A one-dimensional mixture of four Bose gases with contact repulsion

Spinless particles fill an infinite line, with ħ = 1, total density 1 and pair potentials λc δ(x − x′). We bound the ground-state energy per particle, E, at λ = 0.02, 0.1, 0.5 and 10.

Species | Density | Mass | c with A | c with B | c with C | c with D
A (boson) | 0.3 | 1 | 2 | 1 | 2 | 1
B (boson) | 0.2 | 1 | 1 | 4 | 4 | 1
C (boson) | 0.1 | 1 | 2 | 4 | 4 | 4
D (boson) | 0.4 | 1 | 1 | 1 | 4 | 4

Bounds on E and e(γ) are rounded outwards (lower ones down, upper ones up). Gaps come from the printed numbers.

A Lieb–Liniger gas of density n, inverse mass μ and coupling g has the energy density μn³e(γ)/2, with γ = g/(μn). Here e rises from γ at weak coupling to π²/3, and is enclosed from its integral equation, at the unrounded γ. The lowest state of any symmetry is bosonic, so this is a lower bound for any set of species that share μ and g. Split H into such pieces, where the μ's of those that hold a species add to at most its 1/mass, and the g's of those that hold a pair to at most its λc. The pieces' energies add to a lower bound.

λ | Piece | n | μ | g | γ | e(γ) ≥ | Energy
0.02 | ABCD | 1 | 0.082 | 0.0047 | 0.0573 | 0.05170 | 0.002120
0.02 | ABC | 0.6 | 0.21 | 0.0153 | 0.121 | 0.1044 | 0.002368
0.02 | ACD | 0.8 | 0.24 | 0.0153 | 0.0797 | 0.07055 | 0.004335
0.02 | BCD | 0.7 | 0.19 | 0.0153 | 0.115 | 0.09933 | 0.003237
0.02 | CD | 0.5 | 0.278 | 0.0294 | 0.212 | 0.1731 | 0.003008
0.02 | A | 0.3 | 0.468 | 0.0047 | 0.0335 | 0.03094 | 0.000195
0.02 | B | 0.2 | 0.518 | 0.0447 | 0.431 | 0.3231 | 0.000669
0.02 | D | 0.4 | 0.21 | 0.0153 | 0.182 | 0.1512 | 0.001016
So E ≥ 0.01694. Unused coupling: AC 0.0047, BC 0.0447, CD 0.0153.
0.1 | ABCD | 1 | 0.39 | 0.1 | 0.256 | 0.2055 | 0.04007
0.1 | CD | 0.5 | 0.61 | 0.3 | 0.984 | 0.6310 | 0.02406
0.1 | A | 0.3 | 0.61 | 0.1 | 0.546 | 0.3941 | 0.00325
0.1 | B | 0.2 | 0.61 | 0.3 | 2.46 | 1.199 | 0.00293
So E ≥ 0.0703. Unused coupling: AC 0.1, BC 0.3.
0.5 | ABCD | 1 | 0.47 | 0.5 | 1.06 | 0.6699 | 0.1574
0.5 | CD | 0.5 | 0.529 | 1.5 | 5.67 | 1.872 | 0.0619
0.5 | A | 0.3 | 0.53 | 0.5 | 3.14 | 1.389 | 0.0099
0.5 | B | 0.2 | 0.53 | 1.5 | 14.2 | 2.537 | 0.0054
So E ≥ 0.234. Unused coupling: AC 0.5, BC 1.5.
10 | ABCD | 1 | 1 | 10 | 10.0 | 2.310 | 1.1550
So E ≥ 1.155. Unused coupling: AA 10, AC 10, BB 30, BC 30, CC 30, CD 30, DD 30.

From above, a group of species shares one Lieb–Liniger wavefunction, with μ averaged over its particles and g over its pairs. Groups that overlap are independent, and add the mean field λc n n′ for each two of their species. Separate domains divide the line; n is then the density inside one, and its energy is weighted by its share.

λ | Group | Domain (share) | n | μ | g | γ | e(γ) ≤ | Energy
0.02 | A | 1 (0.86) | 15/43 | 1 | 0.04 | 0.115 | 0.0990420 | 0.0018078
0.02 | B | 1 (0.86) | 10/43 | 1 | 0.08 | 0.344 | 0.265991 | 0.0014386
0.02 | D | 1 (0.86) | 20/43 | 1 | 0.08 | 0.172 | 0.143641 | 0.0062149
0.02 | C | 2 (0.14) | 5/7 | 1 | 0.08 | 0.112 | 0.0969079 | 0.0024721
Mean field adds 0.0060465, so E ≤ 0.01798.
0.1 | A | 1 (0.86) | 15/43 | 1 | 0.2 | 0.573 | 0.4102 | 0.00749
0.1 | B | 1 (0.86) | 10/43 | 1 | 0.4 | 1.72 | 0.9488 | 0.00513
0.1 | D | 1 (0.86) | 20/43 | 1 | 0.4 | 0.860 | 0.5687 | 0.02461
0.1 | C | 2 (0.14) | 5/7 | 1 | 0.4 | 0.560 | 0.4023 | 0.01026
Mean field adds 0.03023, so E ≤ 0.0778.
0.5 | A | 1 (0.86) | 15/43 | 1 | 1 | 2.87 | 1.317 | 0.0240
0.5 | B | 1 (0.86) | 10/43 | 1 | 2 | 8.60 | 2.202 | 0.0119
0.5 | D | 1 (0.86) | 20/43 | 1 | 2 | 4.30 | 1.645 | 0.0712
0.5 | C | 2 (0.14) | 5/7 | 1 | 2 | 2.80 | 1.299 | 0.0331
Mean field adds 0.1512, so E ≤ 0.292.
10 | ABD | 1 (0.89) | 90/89 | 1 | 500/27 | 18.3 | 2.6806 | 1.2335
10 | C | 2 (0.11) | 10/11 | 1 | 40 | 44.0 | 3.0107 | 0.1244
So E ≤ 1.358.

Method | λ = 0.02 | λ = 0.1 | λ = 0.5 | λ = 10
E ≥, pieces of one species (0.03 s per λ) | 0.00828 | 0.0317 | 0.086 | 0.157
E ≥, pieces of up to two species (0.1 s) | 0.01508 | 0.0610 | 0.188 | 0.504
E ≥, pieces of up to three species (0.2 s) | 0.01693 | 0.0694 | 0.225 | 0.870
E ≥, pieces of up to four species (0.2 s) | 0.01694 | 0.0703 | 0.234 | 1.155
E ≤, all independent | 0.01949 | 0.0878 | 0.367 | 5.758
E ≤, one group | 0.01959 | 0.0875 | 0.337 | 1.379
E ≤, all apart | 0.02966 | 0.1281 | 0.455 | 1.452
E ≤, best grouping | 0.01798 | 0.0778 | 0.292 | 1.358
best gap/upper bound | 5.8% | 9.6% | 20% | 15%